A Landau-level droplet of six bosons at L = 16 with V₀, V₂ and V₄ repulsion: bounds from smaller clusters

Six bosons in the plane are restricted to one Landau level, with orbitals of angular momentum 0, 1, 2, … and total angular momentum L = 16, which leaves 136 states. A pair of relative angular momentum m (even) has the energy V_m = 1 at m = 0, 0.5 at m = 2, 0.25 at m = 4 and 0 beyond. Bound the least interaction energy E.

Bounds are rounded outwards (lower ones down, upper ones up), the certificate's constant down, and the first term of each S(x) up. Gaps come from the printed numbers.

The energy is Σ V_m n_m, where n_m ≥ 0 is the mean number of pairs with that m, so conditions on the n_m bound it from below. The m of the 15 pairs sum to 6/2 times the part of L that isn't in the centre of mass, so Σ m n_m ≤ 6·16/2 = 48, a mean m ≤ 16/5. The optimum, on the convex hull of V_m, is n₂ = 10.5 and n₆ = 4.5, with V₂ = 0.5 and V₆ = 0, so E ≥ 10.5·0.5 + 4.5·0 → 5.25.

The guiding-centre structure factor at wave number √x is a mean square. Averaged over directions, that says S(x) = 3 exp(x/2) + Σ n_m L_m(x) ≥ 0, with Laguerre's L_m. With the first term rounded up, that optimum has S(1) ≈ 4.95 + 10.5·(−0.500) + 4.5·(−0.257) ≈ −1.5. Imposing it at 19 points up to x = 5 gives 5.47, at n₀ ≈ 0.898, n₂ ≈ 9.15 and n₆ ≈ 4.95 (rounded afterwards). The rounded certificate is V_m ≥ 0.8458 − 0.1344 m + 0.1542 L_m(1) for m = 0, 2, …, 16, so E ≥ 15·0.8458 − 0.1344·48 − 0.1542·4.95 ≥ 5.47.

Clusters give another bound. Let e_k(M) be the least energy of k particles with angular momentum M. Any k of the six have the same energy per pair as the whole, and a mean internal M ≤ 16(k − 1)/5, so the lower convex hull of e_k over all M ≤ 16 bounds that energy. Only M near the mean are listed, but the hull also takes in the others, bounded by diagonalization or by the hull for k − 1.
k = 3, mean M ≤ 32/5: for M = 2 to 11, e₃ ≥ 2.25, 1.875, 1.7812, 1.5468, 1.125, 1.1249, 0.8437, 0.5856, 0.5856, 0.5833. The hull rests on M = 6 and 9, so E ≥ (15/3)·[(13/15)·1.125 + (2/15)·0.5856] ≥ 5.26.
k = 4, mean M ≤ 48/5: for M = 5 to 14, e₄ ≥ 3.9999, 3.3454, 3.0937, 2.683, 2.4776, 2.3307, 2.0061, 1.669, 1.669, 1.4866. The hull rests on M = 8 and 12, so E ≥ (15/6)·[(3/5)·2.683 + (2/5)·1.669] ≥ 5.69.
k = 5, mean M ≤ 64/5: for M = 8 to 16, e₅ ≥ 5.6017, 5.2526, 4.8575, 4.608, 4.1431, 3.9906, 3.6121, 3.2369, 3.2259. The hull rests on M = 12 and 15, so E ≥ (15/10)·[(11/15)·4.1431 + (4/15)·3.2369] ≥ 5.85.

From above, the best single configuration, in the orbitals 1⁴ 6² (exponents are occupations), has n₀, n₂, …, n₁₄ ≈ 4.10, 6.50, 0.73, 3.22, 0.10, 0.12, 0.23, 0 and, from all its unrounded n_m, E ≤ 7.54. Diagonalization gives 3.03, 4.33, 3.73, 3.47, 0.35, 0.08, 0.001, 3×10⁻⁷ and E ≤ 6.14.
bound | largest matrix | E ≥ | gap/6.14 | time
pairs | 1 | 5.25 | 14% | –
pairs and S(x) | 1 | 5.47 | 11% | 3 ms
k = 3 | 19 | 5.26 | 14% | 10 ms
k = 4 | 54 | 5.69 | 7.3% | 10 ms
k = 5 | 101 | 5.85 | 4.7% | 20 ms

For L = 13 to 18, the best of these methods, rerun at each L, put E in [7.07, 7.35], [6.64, 6.79], [6.21, 6.32], [5.85, 6.14], [5.48, 5.73], [5.12, 5.24]. So it falls strictly on reaching L = 14, 15, 16, 17 and 18, where the lowest state can't be a centre-of-mass excitation.